Shooting with a truncated series for a quadratic-plus-sextic potential on the half-line

(a) A particle on the half-line x > 0, with ψ(0) = 0, has H = −d²/dx² + V with V = x⁶/20 + 2x² (ħ²/2m = 1). E₀ is its lowest energy. Enclose E₀ with a few terms of a Taylor series.
(b) As in (a), with V = x⁶/10 + 2x².
(c) As in (a), with V = 2x⁶ + 2x².

Bounds are rounded outwards (lower ones down, upper ones up). Gaps and percentages come from the rounded numbers as printed.

(a) Writing ψ = xf(x) makes f a radial function in 3 dimensions, with ∇²f = f″ + 2f′/x and weight x².

Solve (H − E)Pφ = 0 by a series P = Σcₙxⁿ with c₀ = 1, and cut it off, leaving (H − E)Pφ = Rφ. If P > 0 and R ≥ 0, Barta's inequality gives E₀ ≥ E. If R ≤ 0 up to a first zero of P, then Pφ cut off there is a trial state, and E₀ ≤ E.

With E = 13/3 and φ = e^(−x²), n(n + 1)cₙ = (4n − 19/3)cₙ₋₂ − 2cₙ₋₄ + (1/20)cₙ₋₈. So c₂ = (5/3)/6 = 5/18 and c₄ = (145/54 − 2)/20 = 37/1080. Stopping there,
  P = 37x⁴/1080 + 5x²/18 + 1 > 0
  R = 37x¹⁰/21600 + x⁸/72 − x⁶/54 + 161x⁴/3240 = (5/2898)x⁴(x² − 161/30)² + 37x¹⁰/21600 + 47x⁸/3864 ≥ 0
so E₀ ≥ 13/3 > 4.333.

With E = 9/2 and φ = e^(−3x²/4), n(n + 1)cₙ = (3n − 6)cₙ₋₂ − (1/4)cₙ₋₄ + (1/20)cₙ₋₈. So c₂ = 0/6 = 0, c₄ = (−1/4)/20 = −1/80 and c₆ = (−3/20)/42 = −1/280. Stopping there,
  P(3) = 1 − 81/80 − 729/280 < 0
  −R = x¹²/5600 + x¹⁰/1600 − x⁸/1120 + 5x⁶/448 = (1/56000)x⁶(x² − 25)² + x¹²/5600 + 17x¹⁰/28000 ≥ 0 up to x = 3
so E₀ ≤ 9/2 = 4.5.

So 4.333 ≤ E₀ ≤ 4.500, a gap of 3.8% of the zero-point energy. Numerically (uncertified) E₀ ≈ 4.4270. On the same scale the lower bound misses it by 2.1%, and the upper by 1.6%.

(b) With E = 13/3 and φ = e^(−x²), n(n + 1)cₙ = (4n − 19/3)cₙ₋₂ − 2cₙ₋₄ + (1/10)cₙ₋₈. So c₂ = (5/3)/6 = 5/18 and c₄ = (145/54 − 2)/20 = 37/1080. Stopping there,
  P = 37x⁴/1080 + 5x²/18 + 1 > 0
  R = 37x¹⁰/10800 + x⁸/36 + 17x⁶/540 + 161x⁴/3240 ≥ 0
so E₀ ≥ 13/3 > 4.33.

With E = 14/3 and φ = e^(−x²/2), n(n + 1)cₙ = (2n − 17/3)cₙ₋₂ + cₙ₋₄ + (1/10)cₙ₋₈. So c₂ = (−5/3)/6 = −5/18 and c₄ = (−35/54 + 1)/20 = 19/1080. Stopping there,
  P(3) = 1 − 5/2 + 57/40 < 0
  −R = −19x¹⁰/10800 + x⁸/36 − 127x⁶/1080 + 539x⁴/3240 = x⁴(x² − 3)²(31/1800 − 19x²/10800) + 17x⁶/10800 + 23x⁴/2025 ≥ 0 up to x = 3
so E₀ ≤ 14/3 < 4.67.

So 4.33 ≤ E₀ ≤ 4.67, a gap of 7.4% of the zero-point energy. Numerically (uncertified) E₀ ≈ 4.564. On the same scale the lower bound misses it by 5.1%, and the upper by 2.3%.

(c) With E = 11/2 and φ = e^(−7x²/4), n(n + 1)cₙ = (7n − 9)cₙ₋₂ − (41/4)cₙ₋₄ + 2cₙ₋₈. So c₂ = 5/6 and c₄ = (95/6 − 41/4)/20 = 67/240. Stopping there,
  P = 67x⁴/240 + 5x²/6 + 1 > 0
  R = 67x¹⁰/120 + 5x⁸/3 − 827x⁶/960 + 161x⁴/240 = x⁴(x² − 1/2)²(67x²/120 + 89/40) + 235x⁶/192 + 11x⁴/96 ≥ 0
so E₀ ≥ 11/2 = 5.5.

With E = 6 and φ = e^(−x²), n(n + 1)cₙ = (4n − 8)cₙ₋₂ − 2cₙ₋₄ + 2cₙ₋₈. So c₂ = 0/6 = 0, c₄ = (−2)/20 = −1/10, c₆ = (−8/5)/42 = −4/105 and c₈ = (−32/35 + 1/5 + 2)/72 = 1/56. Stopping there,
  P = x⁸/56 − 4x⁶/105 − x⁴/10 + 1 = (x² − 3)²(x⁴/56 + 29x²/420 + 1/9) + 107x⁴/2520 + 19x²/420 > 0
  R = x¹⁴/28 − 8x¹²/105 − 33x¹⁰/140 + 68x⁸/105 = (1/28)x¹⁰(x² − 3)² + (29/210)x⁸(x² − 117/58)² + 2087x⁸/24360 ≥ 0
so E₀ ≥ 6.

With E = 13/2 and φ = e^(−3x²/2), n(n + 1)cₙ = (6n − 19/2)cₙ₋₂ − 7cₙ₋₄ + 2cₙ₋₈. So c₂ = (5/2)/6 = 5/12, c₄ = (145/24 − 7)/20 = −23/480 and c₆ = (−1219/960 − 35/12)/42 = −4019/40320. Stopping there,
  P(2) = 1 + 5/3 − 23/30 − 4019/630 < 0
  −R = 4019x¹²/20160 + 23x¹⁰/240 − 8819x⁸/5760 + 3461x⁶/2304 = x⁶(x² − 3/2)²(4019x²/20160 + 4453/6720) + x¹⁰/32 + 671x⁸/80640 + 113x⁶/10080 ≥ 0 up to x = 2
so E₀ ≤ 13/2 = 6.5.

So 6.00 ≤ E₀ ≤ 6.50, a gap of 7.9% of the zero-point energy. Numerically (uncertified) E₀ ≈ 6.313. On the same scale the lower bounds 5.50 and 6.00 miss it by 13% and 5.0%, and the upper by 3.0%.